The one-dimensional soft-Coulomb model of [He–H–H–H–H]²⁺

Four electrons on a continuous line repel by w(r) = 1/√(r² + 1), in atomic units. Fixed nuclei of charges 2, 1, 1, 1 and 1 at x = −4.25, −2.25, −0.75, 1.75 and 4.25 attract each with v(x) = −2/√((x + 4.25)² + 1) − 1/√((x + 2.25)² + 1) − 1/√((x + 0.75)² + 1) − 1/√((x − 1.75)² + 1) − 1/√((x − 4.25)² + 1). E is the lowest singlet, and E′ the second singlet. Nuclear repulsion is not included.

Bounds, including those on v, orbital energies and Onsager's cost, are rounded outwards (lower ones down, upper ones up). Gaps and the percentage recovered come from the printed numbers.

Cutting the line at ±13 with Neumann conditions can only lower E, and v ≥ −0.527 outside. With one, two, three or four electrons out there, their repulsion dropped and the rest bounded as below, the energy is at least −6.475 − 0.527 = −7.002, −4.852 − 2 × 0.527 = −5.906, −2.717 − 3 × 0.527 = −4.298 or −4 × 0.527 = −2.108. So a lower bound for |x| < 13 holds on the whole line, up to −7.002.

At the nuclei, v(−4.25) = −2 − 1/√5 − 1/√13.25 − 1/√37 − 1/√73.25 = −3.003, v(−2.25) = −2/√5 − 1 − 1/√3.25 − 1/√17 − 1/√43.25 = −2.844, v(−0.75) = −2/√13.25 − 1/√3.25 − 1 − 1/√7.25 − 1/√26 = −2.672, v(1.75) = −2/√37 − 1/√17 − 1/√7.25 − 1 − 1/√7.25 = −2.314 and v(4.25) = −2/√73.25 − 1/√43.25 − 1/√26 − 1/√7.25 − 1 = −1.953. Inside the cuts, orbitals 1 to 5 have energies of at least −2.717, −2.377, −2.064, −1.802, −1.544. Dropping w gives E ≥ −2 × 2.717 − 2 × 2.377 = −10.188.

Onsager: w is positive definite, so the four electrons with countercharges 1.2, 0.8, 0.7, 0.8 and 0.4 at −4.25, −2.25, −0.75, 1.75 and 4.25 have energy ≥ 0, self-terms included. In place of their repulsion, v becomes −0.8/√((x + 4.25)² + 1) − 0.2/√((x + 2.25)² + 1) − 0.3/√((x + 0.75)² + 1) − 0.2/√((x − 1.75)² + 1) − 0.6/√((x − 4.25)² + 1), at a cost of ½(4 + 1.2² + 0.8² + 0.7² + 0.8² + 0.4²)w(0) + 0.56w(1.5) + 0.96w(2) + 0.88w(2.5) + 0.84w(3.5) + 0.64w(4) + 0.28w(5) + 0.96w(6) + 0.32w(6.5) + 0.48w(8.5) ≤ 5.456. The new levels inside the cuts give E ≥ −2 × 0.848 − 2 × 0.691 − 5.456 = −8.534, recovering 66% of w's effect (about 2.50).

A preliminary trial state gives E ≤ −7.68. Bazley's inequality w ≥ P[P(w + c)⁻¹P]⁻¹P − c holds for any projection P and shift c > 0. If P keeps the orbital products with energy under the cutoff −7.68 + 6c, all others stay at or above −7.68, and a finite matrix gives the bound. Projected singly, the pairs in the orbitals (1,1,2,2), even or odd under exchange, would trade means for harmonic means:
pair | number | ⟨w⟩ | 1/⟨1/(w + 0.02)⟩ − 0.02
(1,1) even | 1 | 0.661 | 0.567
(1,2) odd | 3 | 0.519 − 0.132 ≈ 0.387 | 0.338
(1,2) even | 1 | 0.519 + 0.132 ≈ 0.651 | 0.534
(2,2) even | 1 | 0.528 | 0.389
First order is about −10.188 + 0.661 + 3 × 0.387 + 0.651 + 0.528 ≈ −7.187. The cutoff −7.56 keeps 125 singlets and gives −7.705. The best trial state's main configurations in the first eight orbitals have these uncertified weights.
orbitals | energy | in that matrix's lowest state | in the best trial state
(1,1,2,3) | −2 × 2.717 − 2.377 − 2.064 = −9.875 | 0.4092 | 0.4081
(1,1,2,4) | −2 × 2.717 − 2.377 − 1.802 = −9.613 | 0.2377 | 0.2363
(1,1,2,2) | −2 × 2.717 − 2 × 2.377 = −10.188 | 0.1912 | 0.1880
(1,1,2,5) | −2 × 2.717 − 2.377 − 1.544 = −9.355 | 0.0370 | 0.0366
(1,2,2,3) | −2.717 − 2 × 2.377 − 2.064 = −9.535 | 0.0354 | 0.0330
(1,2,3,3) | −2.717 − 2.377 − 2 × 2.064 = −9.222 | 0.0176 | 0.0185
(1,1,3,4) | −2 × 2.717 − 2.064 − 1.802 = −9.300 | 0.0102 | 0.0110
all others | – | 0.0617 | 0.0685

Rayleigh–Ritz with walls at ±13 gives upper bounds, and gaps are relative to w's effect, 2.50.
c | cutoff | Neumann states | lower | upper | gap | time
0.02 | −7.56 | 125 | −7.705 | −7.689 | 0.64% | 0.13 s
0.15 | −6.78 | 324 | −7.6971 | −7.6913 | 0.23% | 0.23 s
0.3 | −5.88 | 809 | −7.6946 | −7.6921 | 0.10% | 0.67 s
With fewer states, Neumann cuts at ±6 give −7.769 inside but only −8.200 outside, and walls there give −7.619. Neumann cuts at ±8 give −7.697 inside and −7.483 outside, and walls there give −7.691. Altogether −7.6946 ≤ E ≤ −7.6921.

The same method encloses the other state.
state | bound without w (inside the cuts) | main orbitals and weight | lower | upper | minus E
second singlet | −9.875 | (1,1,2,2), 26% | −7.4531 | −7.4507 | [0.2390, 0.2439]

Moving the five nuclei gives:
spacings | nuclear repulsion | that plus E | E′ − E
1, 0.5, 1.5, 1.5 | 6.6319 | [−3.2673, −3.2629] | [0.4562, 0.4649]
1.5, 1, 2, 2 | 4.9466 | [−3.6895, −3.6864] | [0.3181, 0.3245]
2, 1.5, 2.5, 2.5 | 3.89454 | [−3.8001, −3.7975] | [0.2390, 0.2439]
2.5, 2, 3, 3 | 3.1948 | [−3.8035, −3.7996] | [0.1869, 0.1956]
3.5, 3, 4, 4 | 2.3381 | [−3.7256, −3.7170] | [0.1141, 0.1307]
So along this path the total has a local minimum between (1.5, 1, 2, 2) and (3.5, 3, 4, 4).